The head of the 3 ← 0 band of ⁹Be³²S⁻

For the ²Σ⁺ state of ⁹Be³²S⁻, with electron spin ignored, let ρ = r/(1.833 Å) > 0 be the scaled bond length and z = 1 − 1/ρ. At rotational quantum number J, in cm⁻¹,

H_J = 0.7137(−d²/dρ² + J(J + 1)/ρ²) + V, V = 264200z² − 185000z³ − 369000z⁴ − 238000z⁵ + 4800000z⁶.

The constant B = 0.7137 belongs to the reduced mass 7.0305 u. V was fitted to CCSD(T)/def2-TZVPPD energies from 1.56 to 2.25 Å (rms error 5 cm⁻¹ about its unrounded minimum) and made to keep a single well outside that range; the rounded numbers define H_J.

Its eigenvalues are E(v, J), v = 0, 1, …. The R branch has lines R(J) = E(3, J + 1) − E(0, J). Find a J at which they stop rising and turn back, and prove it. All claims are about this model, not about experiment.

Bounds, including derived ones, are rounded outwards (lower ones down, upper ones up). Widths come from the rounded bounds, not all of which are printed.

An uncertified grid solution has rotational constants B₀ = 0.71069 and B₃ = 0.69238. With m = J + 1 the lines are then near 2537.61 + 1.40307m − 0.01831m², highest at J ≈ 37.3. The centrifugal term −4Dm³, with D = 0.7137²/264200 = 1.93×10⁻⁶, moves this to 36.4, and the grid's own lines peak at J = 36. A proof needs opposite signs for

R(36) − R(35) = E(3, 37) − E(3, 36) − E(0, 36) + E(0, 35),
R(37) − R(36) = E(3, 38) − E(3, 37) − E(0, 37) + E(0, 36).

Upper bounds alone decide neither. Sharp lower bounds up to v = 3 need a rough one on v = 4. Sturm's theorem gives V ≥ 210000(z − 0.002)² − 5 on z < 1. This Kratzer potential has the exact levels 210000·0.998²·(1 − g/n²) − 5, with g = 210000/0.7137 = 294241.278 and n = v + ½ + √(g + (J + ½)²). Hence E(4, 35) ≥ 4292.8 (n = 548.100522), E(4, 36) ≥ 4342.3 (n = 548.166743), E(4, 37) ≥ 4393.1 (n = 548.234796) and E(4, 38) ≥ 4445.3 (n = 548.304678).

At J = 37, the 4 functions ρ^(598.4 + k) exp(−590ρ), k = 0, 1, 2, 3, have Ritz values θ = 1428.0985, 2276.8125, 3114.3245, 3940.9398, rounded up. The residuals (H − θᵢ)φᵢ of the Ritz vectors have the Gram matrix

G ≈ [15.9795, −89.6019, −1.44060, 4.35119; −89.6019, 514.346, −113.290, 42.9913; −1.44060, −113.290, 1311.31, −287.167; 4.35119, 42.9913, −287.167, 2523.60].

The distances to 4393.1 are d = 2965.00, 2116.29, 1278.78, 452.160. Lehmann's lower bounds are the eigenvalues of the matrix form of Temple's formula,

θᵢδᵢⱼ − Gᵢⱼ/√(dᵢdⱼ) ≈ [1428.0931, 0.0358, 0.0007, −0.0038; 0.0358, 2276.5694, 0.0689, −0.0439; 0.0007, 0.0689, 3113.2990, 0.3777; −0.0038, −0.0439, 0.3777, 3935.3585],

namely E(0, 37) ≥ 1428.0930, E(1, 37) ≥ 2276.5693, E(2, 37) ≥ 3113.2988 and E(3, 37) ≥ 3935.3586.

The table's first two rows take their upper bounds from ρ^598.4 to ρ^601.4, times exp(−590ρ), and each later row adds one power at either end. Widths of enclosures are relative to 2B = 1.4274, the spacing of lines near the band's origin. Bounds that are not printed are kept to 7 decimals. Lehmann's times leave out optimizing the Kratzer potential and the exponents.

lower bounds | width of E(0, 37) | width of E(3, 37) | R(36) − R(35) | R(37) − R(36) | time
Kratzer | 3920% | 20800% | [−353, 353] | [−353, 353] | 300 ms
Lehmann, 4 functions | 0.39% | 391% | [−6, 6] | [−6, 6] | 30 ms
Lehmann, 6 functions | 0.00088% | 379% | [−6, 6] | [−6, 6] | 30 ms
Lehmann, 8 functions | 7.0×10⁻⁶% | 0.33% | [0.0260, 0.0354] | [−0.0128, −0.0033] | 40 ms
Lehmann, 10 functions | 7.0×10⁻⁶% | 0.052% | [0.0299, 0.0314] | [−0.0089, −0.0073] | 40 ms
Lehmann, 12 functions | 7.0×10⁻⁶% | 8.4×10⁻⁵% | [0.0306991, 0.0307018] | [−0.0080477, −0.0080450] | 50 ms

Both signs are first decided with 8 functions. The last row gives

J | E(0, J) | E(3, J + 1) | R(J)
35 | [1325.0839523, 1325.0839524] | [3889.0763131, 3889.0763144] | [2563.9923607, 2563.9923621]
36 | [1375.8935664, 1375.8935665] | [3939.9166277, 3939.9166289] | [2564.0230612, 2564.0230625]
37 | [1428.0937196, 1428.0937197] | [3992.1087345, 3992.1087358] | [2564.0150148, 2564.0150162]

So the R branch of ⁹Be³²S⁻ turns back at J = 36, about 26.4 cm⁻¹ above the band's origin. The rigid estimate 37.3 is 1 line too late, and the corrected one, 36.4, names the right line.

Gaps and ratios use the printed bounds unless stated. Intermediate decimals and uncertified values are each rounded from full precision, but the formula for the lines and both estimates of J use the printed constants.